Bounds on the spin states of a ligand-bridged pair of ions of spin 1 and 3/2, with a hole

The cluster has six orbitals and six electrons, with model parameters in eV:
- ion A: orbitals d₁ and d₂ at ε = −4.4; U = 4, J = 0.8
- ligand L: orbital p at ε = −4; U = 4
- ion B: orbitals d₁, d₂ and d₃ at ε = −6.8; U = 4, J = 0.8
Each atom has Σ εᵢnᵢ + U Σ nᵢ↑nᵢ↓, plus Kanamori's (U − 5J/2)nᵢnⱼ − 2J Sᵢ·Sⱼ + J(c†ᵢ↑c†ᵢ↓cⱼ↓cⱼ↑ + h.c.) for each pair of its orbitals. The hopping −t Σσ (c†ᵢσ cⱼσ + h.c.) has t = 1 for A(d₁)–L(p) and B(d₁)–L(p).

E(S) is this finite model's lowest energy with total spin S, measured from −26.8 eV, the rounded minimum without hopping. Which spin is lowest, and how much of the Hilbert space does a proof need?

Bounds are rounded outwards (lower ones down, upper ones up, after a tiny safety margin that can shift even round values). Differences and percentages come from the printed numbers.

Write n(s) for an atom with n electrons and spin s. The atomic multiplets used below are
- A: 1(1/2) at −4.4; 2(1) at −7.2; 2(0) at −5.6; 3(1/2) at −5.2
- L: 0(0) at 0; 1(1/2) at −4; 2(0) at −4
- B: 2(1) at −12; 2(0) at −10.4; 3(3/2) at −15.6; 3(1/2) at −13.2; 4(1) at −13.6; 4(0) at −12

Sort the states of spin S into classes by the multiplet on each atom. If a state's parts have lengths xₖ, then ⟨H⟩ ≥ Σ fₖxₖ² − 2Σ τₖₗxₖxₗ, where fₖ is class k's atomic energy and τₖₗ, for l < k, is the norm of the hopping between two classes. So this comparison matrix's lowest eigenvalue bounds E(S) from below. H also conserves the parity of the electron count in each of {A(d₁), L(p), B(d₁)}, A(d₂), B(d₂) and B(d₃), so each parity sector can have its own matrix, and E(S) is at least the least of their bounds. Numerically a lowest state lies in (odd, odd, odd, odd) for S = 0 and 2. There the matrix has 13 classes for S = 0 and nine classes for S = 2.

class | A L B | f | τ to earlier rows, S = 0 | τ to earlier rows, S = 2 | x² at the bound, S = 2 | true weight
1 | 2(1) 1(1/2) 3(3/2) | 0 | – | – | 0.761 | 0.773
2 | 2(0) 1(1/2) 3(3/2) | 1.6 | no such state | – | 0.015 | 0.016
3 | 2(1) 1(1/2) 3(1/2) | 2.4 | – | – | 0.008 | 0.008
4 | 1(1/2) 2(0) 3(3/2) | 2.8 | no such state | 1.22 to 1, 0.707 to 2 | 0.095 | 0.094
5 | 2(1) 2(0) 2(1) | 3.6 | 1.15 to 1, 0.816 to 3 | 1.15 to 1, 0.816 to 3 | 0.057 | 0.050
6 | 2(0) 1(1/2) 3(1/2) | 4 | – | no such state | – | –
7 | 1(1/2) 1(1/2) 4(1) | 4.8 | – | 1.00 to 4 | 0.006 | 0.006
8 | 1(1/2) 2(0) 3(1/2) | 5.2 | 1.22 to 3, 0.707 to 6, 1.00 to 7 | no such state | – | –
9 | 3(1/2) 1(1/2) 2(1) | 5.6 | 1.00 to 5 | 1.00 to 5 | 0.004 | 0.003
10 | 2(1) 0(0) 4(1) | 6 | 1.15 to 1, 0.816 to 3, 1.00 to 7 | 1.15 to 1, 0.816 to 3, 1.00 to 7 | 0.026 | 0.023
11 | 3(1/2) 0(0) 3(3/2) | 6 | no such state | 1.22 to 1, 0.707 to 2, 1.00 to 9 | 0.028 | 0.027
12 | 1(1/2) 1(1/2) 4(0) | 6.4 | 1.00 to 8 | no such state | – | –
13 | 2(0) 2(0) 2(0) | 6.8 | 1.41 to 6 | no such state | – | –
14 | 3(1/2) 1(1/2) 2(0) | 7.2 | 1.00 to 13 | no such state | – | –
15 | 3(1/2) 0(0) 3(1/2) | 8.4 | 1.22 to 3, 0.707 to 6, 1.00 to 9, 1.00 to 14 | no such state | – | –
16 | 2(0) 0(0) 4(0) | 9.2 | 1.41 to 6, 1.00 to 12 | no such state | – | –

With their entries unrounded, the matrices' lowest eigenvalues are at least −0.607 and −1.198. Next, keep all states below a cut in f. Alone they give an upper bound. Keeping their coupling to the rest, whose own block is replaced by floors from its comparison matrix, gives a lower bound. For S = 2 the cuts keep 2, 11, 30 and 35 of 35 states. The last row is a verified diagonalization, and the others took 0.5 s in all.

method | E(0) | E(1) | E(2) | E(3)
classes by charge alone | ≥ −1.320 | ≥ −1.548 | ≥ −1.476 | ≥ −0.001
classes by multiplet | ≥ −0.640 | ≥ −1.303 | ≥ −1.240 | ≥ −0.001
classes by multiplet and parity | ≥ −0.607 | ≥ −1.233 | ≥ −1.198 | ≥ −0.001
cut at 1 eV | [−0.607, 0.001] | [−1.233, 0.001] | [−1.198, 0.001] | [−0.001, 0.001]
cut at 3 eV | [−0.607, 0.001] | [−1.233, −0.491] | [−1.198, −0.491] | [−0.001, 0.001]
cut at 6 eV | [−0.607, −0.376] | [−0.925, −0.614] | [−1.063, −0.705] | [−0.001, 0.001]
cut at 10 eV | [−0.607, −0.606] | [−0.925, −0.924] | [−1.063, −1.062] | [−0.001, 0.001]
all states | [−0.6063, −0.6062] | [−0.9244, −0.9243] | [−1.0628, −1.0627] | [−0.0001, 0.0001]

For S = 2 the multiplet bound in the sector shown misses the last row's upper end by 0.1353 eV, or 13% of |E(2)|, which measures the gain from hopping. Making the true state's couplings between classes all negative changes nothing, so the slack comes from its parts not attaining the norms and floors. The ground state is a quintet, and the triplet is 138.3 to 138.5 meV higher. Given its upper bound, the rows down to the cut at 6 eV already exclude the other spins shown. Comparing the bounds by multiplet and parity with each other would wrongly favour S = 1.

With every hopping scaled, the bound by multiplet and parity and a numerical eigenvector give these brackets.

factor | E(0) | E(1) | E(2) | E(3) | width/|E(2)|
0.25 | [−0.03711, −0.03710] | [−0.086, −0.061] | [−0.086, −0.073] | [−0.00001, 0.00001] | 18%
0.5 | [−0.14915, −0.14914] | [−0.334, −0.242] | [−0.333, −0.288] | [−0.00001, 0.00001] | 16%
1.5 | [−1.3843, −1.3756] | [−2.507, −1.908] | [−2.349, −2.121] | [−0.00001, 0.00001] | 11%
2 | [−2.442, −2.398] | [−4.012, −3.061] | [−3.635, −3.322] | [−0.00001, 0.00001] | 9.4%